Local energies for the quantum dimer model on a graph of twelve sites and 21 bonds

The bonds ⟨ij⟩ are 1–2, 1–3, 2–3, 2–4, 3–4, 3–5, 3–6, 4–6, 4–7, 5–6, 5–8, 6–7, 6–8, 6–9, 7–9, 7–10, 8–9, 8–11, 9–10, 9–12, 10–12. The states are the coverings of all sites by disjoint bonds. Each way of re-pairing two dimers has amplitude −t, and adds v to the energy of the covering that allows it. Enclose the lowest eigenvalue E₀ for
  (a) t = 2; v = 5
  (b) t = 3; v = −4
  (c) t = 1; v = −1

Bounds are rounded outwards (lower ones down, upper ones up). Percentages come from the rounded numbers as printed.

(a) No off-diagonal element is positive, so by Perron–Frobenius some ground state is nonnegative and has every symmetry. The amplitudes are ψ₁ on [1–2 3–4 5–6 7–9 8–11 10–12], ψ₂ on [1–2 3–4 5–6 7–10 8–11 9–12], ψ₃ on [1–2 3–5 4–6 7–9 8–11 10–12], ψ₄ on [1–2 3–5 4–6 7–10 8–11 9–12], ψ₅ on [1–2 3–5 4–7 6–9 8–11 10–12], ψ₆ on [1–3 2–4 5–6 7–9 8–11 10–12], ψ₇ on [1–3 2–4 5–6 7–10 8–11 9–12]. On the amplitudes, H acts as
  (Hψ)₁ = 15ψ₁ − 2ψ₂ − 2ψ₃ − 2ψ₆
  (Hψ)₂ = −2ψ₁ + 15ψ₂ − 2ψ₄ − 2ψ₇
  (Hψ)₃ = −2ψ₁ + 15ψ₃ − 2ψ₄ − 2ψ₅
  (Hψ)₄ = −2ψ₂ − 2ψ₃ + 10ψ₄
  (Hψ)₅ = −2ψ₃ + 5ψ₅
  (Hψ)₆ = −2ψ₁ + 10ψ₆ − 2ψ₇
  (Hψ)₇ = −2ψ₂ − 2ψ₆ + 10ψ₇
The row sums are 9, 9, 9, 6, 3, 6, 6, so E₀ ≥ 3 (Gershgorin).

For any positive ψ, the lowest level is a weighted average of the entry-by-entry ratios Hψ/ψ, as the overlap of ψ with that nonnegative ground state shows. So the least ratio is a lower bound (Barta), while ⟨H⟩ is an upper bound. ψ = (1, 1, 1, 1, 3, 1, 1) gives Hψ = (9, 9, 5, 6, 13, 6, 6), with ratios of about 9, 9, 5, 6, 4.33, 6, 6. The least gives E₀ ≥ 13/3 ≥ 4.3333, and ⟨H⟩ = (9 + 9 + 5 + 6 + 39 + 6 + 6)/(1 + 1 + 1 + 1 + 9 + 1 + 1) = 16/3 ≤ 5.3334.

ψ = (1, 1, 3, 2, 12, 1, 1) gives Hψ = (5, 7, 15, 12, 54, 6, 6), with ratios 5, 7, 5, 6, 4.5, 6, 6. The least gives E₀ ≥ 9/2 = 4.5, and ⟨H⟩ = (5 + 7 + 45 + 24 + 648 + 6 + 6)/(1 + 1 + 9 + 4 + 144 + 1 + 1) = 741/161 ≤ 4.6025.

ψ = (5, 4, 19, 9, 85, 3, 3) gives Hψ = (23, 26, 87, 44, 387, 14, 16), with ratios of about 4.6, 6.5, 4.58, 4.89, 4.55, 4.67, 5.33. The least gives E₀ ≥ 387/85 ≥ 4.5529, and ⟨H⟩ = (115 + 104 + 1653 + 396 + 32895 + 42 + 48)/(25 + 16 + 361 + 81 + 7225 + 9 + 9) ≤ 4.5630.

Hence 4.5529 ≤ E₀ ≤ 4.5630, a gap of 2.3% of the trial energy's depth below the best unsymmetrized configuration (at 5). Numerically (uncertified) E₀ ≈ 4.56082, so the lower bound has 78% of the slack.

(b) Now
  (Hψ)₁ = −12ψ₁ − 3ψ₂ − 3ψ₃ − 3ψ₆
  (Hψ)₂ = −3ψ₁ − 12ψ₂ − 3ψ₄ − 3ψ₇
  (Hψ)₃ = −3ψ₁ − 12ψ₃ − 3ψ₄ − 3ψ₅
  (Hψ)₄ = −3ψ₂ − 3ψ₃ − 8ψ₄
  (Hψ)₅ = −3ψ₃ − 4ψ₅
  (Hψ)₆ = −3ψ₁ − 8ψ₆ − 3ψ₇
  (Hψ)₇ = −3ψ₂ − 3ψ₆ − 8ψ₇
The row sums are −21, −21, −21, −14, −7, −14, −14, so E₀ ≥ −21.

ψ = (5, 5, 4, 3, 1, 2, 2) gives Hψ = (−93, −90, −75, −51, −16, −37, −37), with ratios −18.6, −18, −18.75, −17, −16, −18.5, −18.5. The least gives E₀ ≥ −75/4 = −18.75, and ⟨H⟩ = (−465 − 450 − 300 − 153 − 16 − 74 − 74)/(25 + 25 + 16 + 9 + 1 + 4 + 4) = −383/21 ≤ −18.2380.

ψ = (18, 16, 14, 9, 3, 8, 7) gives Hψ = (−330, −294, −258, −162, −54, −139, −128), with ratios of about −18.33, −18.375, −18.43, −18, −18, −17.375, −18.29. The least gives E₀ ≥ −129/7 ≥ −18.4286, and ⟨H⟩ = (−5940 − 4704 − 3612 − 1458 − 162 − 1112 − 896)/(324 + 256 + 196 + 81 + 9 + 64 + 49) ≤ −18.2676.

ψ = (89, 80, 71, 44, 15, 36, 34) gives Hψ = (−1629, −1461, −1296, −805, −273, −657, −620), with ratios of about −18.30, −18.26, −18.25, −18.30, −18.2, −18.25, −18.24. The least gives E₀ ≥ −1629/89 ≥ −18.3034, and ⟨H⟩ = (−144981 − 116880 − 92016 − 35420 − 4095 − 23652 − 21080)/(7921 + 6400 + 5041 + 1936 + 225 + 1296 + 1156) ≤ −18.2742.

Hence −18.3034 ≤ E₀ ≤ −18.2742, a gap of 0.47% of the trial energy's depth below the best unsymmetrized configuration (at −12). Numerically E₀ ≈ −18.2743, so the lower bound has over 99% of the slack.

(c) Now
  (Hψ)₁ = −3ψ₁ − ψ₂ − ψ₃ − ψ₆
  (Hψ)₂ = −ψ₁ − 3ψ₂ − ψ₄ − ψ₇
  (Hψ)₃ = −ψ₁ − 3ψ₃ − ψ₄ − ψ₅
  (Hψ)₄ = −ψ₂ − ψ₃ − 2ψ₄
  (Hψ)₅ = −ψ₃ − ψ₅
  (Hψ)₆ = −ψ₁ − 2ψ₆ − ψ₇
  (Hψ)₇ = −ψ₂ − ψ₆ − 2ψ₇
The row sums are −6, −6, −6, −4, −2, −4, −4, so E₀ ≥ −6.

ψ = (5, 5, 4, 3, 1, 3, 3) gives Hψ = (−27, −26, −21, −15, −5, −14, −14), with ratios of about −5.4, −5.2, −5.25, −5, −5, −4.67, −4.67. The least gives E₀ ≥ −27/5 = −5.4, and ⟨H⟩ = (−135 − 130 − 84 − 45 − 5 − 42 − 42)/(25 + 25 + 16 + 9 + 1 + 9 + 9) = −483/94 ≤ −5.1382.

ψ = (11, 10, 9, 6, 3, 5, 5) gives Hψ = (−57, −52, −47, −31, −12, −26, −25), with ratios of about −5.18, −5.2, −5.22, −5.17, −4, −5.2, −5. The least gives E₀ ≥ −47/9 ≥ −5.2223, and ⟨H⟩ = (−627 − 520 − 423 − 186 − 36 − 130 − 125)/(121 + 100 + 81 + 36 + 9 + 25 + 25) = −2047/397 ≤ −5.1561.

ψ = (81, 74, 65, 44, 16, 37, 35) gives Hψ = (−419, −382, −336, −227, −81, −190, −181), with ratios of about −5.17, −5.16, −5.17, −5.16, −5.06, −5.14, −5.17. The least gives E₀ ≥ −419/81 ≥ −5.1729, and ⟨H⟩ = (−33939 − 28268 − 21840 − 9988 − 1296 − 7030 − 6335)/(6561 + 5476 + 4225 + 1936 + 256 + 1369 + 1225) = −4529/877 ≤ −5.1641.

Hence −5.1729 ≤ E₀ ≤ −5.1641, a gap of 0.41% of the trial energy's depth below the best unsymmetrized configuration (at −3). Numerically E₀ ≈ −5.16425, so the lower bound has 98% of the slack.